Casimir bounds for Fe₅Cu₂ as a pair of butterflies sharing a wing tip

Sites 1, 4, 5, 6, 7 are Fe³⁺ (s = 5/2); sites 2, 3 are Cu²⁺ (s = 1/2). H = Σ J Sᵢ·Sⱼ over 10 bonds (model values, cm⁻¹):
J = 40 on 1–2, 1–3, 2–3, 2–4
J = 20 on 1–4, 4–5, 4–6, 5–6, 5–7, 6–7
Bound E₀, the lowest of its 31,104 energies, by splitting H into solvable pieces.

Bounds are rounded outwards (lower ones down, upper ones up). Gaps, the slack and its shares come from the printed numbers.

If H is a sum of pieces, E₀ is at least the sum of their lowest eigenvalues. S(A) sums the spins on the sites A, so S(A)² = Σ s(s+1) + 2Σ Sᵢ·Sⱼ. Two such spins of sizes a and b, coupled to c (written a ⊗ b → c), have S(A)·S(B) = [c(c+1) − a(a+1) − b(b+1)]/2. Images are under (5 6).

Minimizing each bond, E₀ ≥ −3×40×(1/2)×(5/2 + 1) − 6×20×(5/2)×(5/2 + 1) − 40×(1/2)×(1/2 + 1) = −1290. That would need S₄·S(1,2,5,6) = −3×8.75 − 1.75 = −28, below its minimum −22.5.

A star is a site with some of its neighbours. A linear program shares the couplings among stars:
  10 S₄·S(1,2,5,6) ≥ −10×(5/2)×(8 + 1) = −225
  10 S₁·S(2,3,4) ≥ −10×(5/2)×(7/2 + 1) = −112.5
  10 S₂·S(1,3,4) ≥ −10×(1/2)×(11/2 + 1) = −32.5
  10 S₅·S(4,6,7) ≥ −10×(5/2)×(15/2 + 1) = −212.5; likewise S₆·S(4,5,7)
  20 S₂·S(1,4) ≥ −20×(1/2)×(5 + 1) = −60
  30 S₃·S(1,2) ≥ −30×(1/2)×(3 + 1) = −60
  10 S₇·S(5,6) ≥ −10×(5/2)×(5 + 1) = −150
Pairs in several pieces get their full J: 20 + 2×10 = 40 on 1–2, 2–4; 30 + 10 = 40 on 1–3, 2–3; 2×10 = 20 on 1–4, 4–5, 5–6, 5–7 (and pairs equivalent by symmetry). So E₀ ≥ −225 − 112.5 − 32.5 − 2×212.5 − 60 − 60 − 150 = −1065. No weights do better: ⟨Sᵢ·Sⱼ⟩ = −1.25 on 1–2; −1.75 on 1–3, 2–4; −8.25 on 1–4; −0.25 on 2–3; −6.25 on 4–5, 4–6; −7.5 on 5–6, 5–7, 6–7 obeys all such inequalities at this energy. But it makes S(5,6,7)² = 26.25 + 2×(−3×7.5) = −18.75, below its minimum 0.75.

Adding triangles:
  20 S₄·S(2,5,6) ≥ −20×(5/2)×(11/2 + 1) = −325
  10 S(1,2,3)² ≥ 10×(3/2)×(5/2) = 37.5
  10 S(1,2,4)² ≥ 10×(1/2)×(3/2) = 7.5
  20 S₃·S(1,2) ≥ −20×(1/2)×(3 + 1) = −40
  10 S(5,6,7)² ≥ 10×(1/2)×(3/2) = 7.5
Pairs in several pieces get their full J: 2×20 = 40 on 1–2, 1–3, 2–3, 2–4. Subtract the squares' s(s+1) terms, 60×8.75 + 30×0.75 = 547.5. So E₀ ≥ −325 + 37.5 + 7.5 − 40 + 7.5 − 547.5 = −860. Bicliques such as S(1,2)·S(3,4) gain nothing.

S(A)², S(B)² and S(A)·S(B) commute, so mixed pieces are solvable too, bonded or not:
  15 S₄·S(1,2,3,5,6) + 2.5 S(1,2,3,5,6)² is least at 5/2 ⊗ 15/2 → 5: 15×(−21.25) + 2.5×63.75 = −159.375
  −5 S(5,6)·S(1,2,3) + 0.75 S(5,6)² + 5 S(1,2,3)² is least at 5 ⊗ 5/2 → 15/2: −5×12.5 + 0.75×30 + 5×8.75 = 3.75
  25 S₂·S(1,3,4) + 2.5 S(1,3,4)² is least at 1/2 ⊗ 5/2 → 2: 25×(−1.75) + 2.5×8.75 = −21.875
  5 S(4,7)·S(5,6) + 3 S(5,6)² is least at 5 ⊗ 5 → 0: 5×(−30) + 3×30 = −60
  15 S₇·S(5,6) + 3.75 S(5,6)² is least at 5/2 ⊗ 5 → 5/2: 15×(−15) + 3.75×30 = −112.5
  20 S₁·S₃ ≥ −20×(1/2)×(5/2 + 1) = −35
  −20 S₃·S₄ ≥ −20×(1/2)×(5/2) = −25
Pairs in several pieces get their full J: 25 + 10 + 5 = 40 on 1–2, 2–3; 20 + 10 + 2×5 = 40 on 1–3; 15 + 5 = 20 on 1–4, 4–5, 5–7; 5 − 5 = 0 on 1–5, 2–5, 3–5; 25 + 15 = 40 on 2–4; 15 + 5 − 20 = 0 on 3–4; 7.5 + 6 + 5 + 1.5 = 20 on 5–6. Subtract the squares' s(s+1) terms, 32.5×8.75 + 17.5×0.75 = 297.5. So E₀ ≥ −159.375 + 3.75 − 21.875 − 60 − 112.5 − 35 − 25 − 297.5 = −707.5.

Any state's mean energy bounds E₀ from above. A collinear state with 3, 4, 7 down frustrates 1–2, 5–6 and gives −5×125 − 2×50 − 10 + 50 + 125 = −560. In a coupled state Sᵢ acts as gᵢS(A) (projection theorem), with g = 1 at first. Joining A to B adds the energy K times the product S(A)·S(B), where K = Σ J gᵢgⱼ over the bonds between them:
  Align S(2,3) to 1: g = 1/2, inner bonds 40×0.25 = 10.
  Align S(4,7) to 5: g = 1/2.
  Align S(5,6) to 5: g = 1/2, inner bonds 20×6.25 = 125.
  S₁ with S(2,3), 5/2 ⊗ 1 → 3/2: product (3.75 − 8.75 − 2)/2 = −3.5, K = 2×40×(1/2) = 40, energy −140; g scales by (8.75 − 3.5)/3.75 = 7/5 and −2/5.
  S(1,2,3) with S(5,6), 3/2 ⊗ 5 → 13/2: product (48.75 − 3.75 − 30)/2 = 7.5, K = 0, energy 0; g scales by (3.75 + 7.5)/48.75 = 3/13 and 10/13.
  S(1,2,3,5,6) with S(4,7), 13/2 ⊗ 5 → 3/2: product (3.75 − 48.75 − 30)/2 = −37.5, K = 20×(21/65)×(1/2) + 40×(−3/65)×(1/2) + 4×20×(5/13)×(1/2) = 230/13, energy −8625/13.
So E₀ ≤ 10 + 125 − 140 − 8625/13 = −8690/13, with S = 3/2.

method | certified E₀ | relative gap to −680.44
10 bonds | ≥ −1290.00 | 90%
+ 29 stars | ≥ −1065.00 | 57%
+ 4 triangles | ≥ −860.00 | 26%
+ 2 bicliques | ≥ −860.00 | 26%
7 pieces as above | ≥ −707.50 | 4.0%
best mixed pieces found (0.2 s) | ≥ −704.72 | 3.6%
SDP, ⟨O†O⟩ ≥ 0 for O linear in the spins (16 moments, <0.1 s) | ≥ −837.27 | 23%
SDP, O quadratic (136 moments, <0.1 s) | ≥ −685.02 | 0.67%
collinear | ≤ −560.00 | 18%
coupled | ≤ −668.46 | 1.8%
diagonalization (blocks ≤ 466, 0.3 s) | −680.45 to −680.44 | 0

Uncertified ⟨Sᵢ·Sⱼ⟩, averaged over images, in the ground state (coupled state in brackets): −1.58 (−1.75) on 1–2, −1.70 (−1.75) on 1–3, −5.82 (−6.06) on 1–4, 0.19 (0.25) on 2–3, 0.35 (0.87) on 2–4, −7.07 (−7.21) on 4–5, 6.25 (6.25) on 5–6, −7.42 (−7.21) on 5–7. The last split's slack, −680.44 + 707.5 = 27.06, divides among its pieces by how far their means in that state (from unrounded correlations) exceed their minima:
piece | mean | minimum | share with images
25 S₂·S(1,3,4) + 2.5 S(1,3,4)² | −12.7 | −21.875 | 34%
5 S(4,7)·S(5,6) + 3 S(5,6)² | −55.0 | −60 | 18%
−5 S(5,6)·S(1,2,3) + 0.75 S(5,6)² + 5 S(1,2,3)² | 8.2 | 3.75 | 16%
−20 S₃·S₄ | −20.6 | −25 | 16%
15 S₇·S(5,6) + 3.75 S(5,6)² | −110.2 | −112.5 | 8%
20 S₁·S₃ | −33.9 | −35 | 4%
15 S₄·S(1,2,3,5,6) + 2.5 S(1,2,3,5,6)² | −158.80 | −159.375 | 2%
Rounding makes the shares total 98%.

Diagonalization finds S = 3/2 for the ground state. It puts other total spins, led by 1/2, above −676.88, so at least 3.56 cm⁻¹ higher.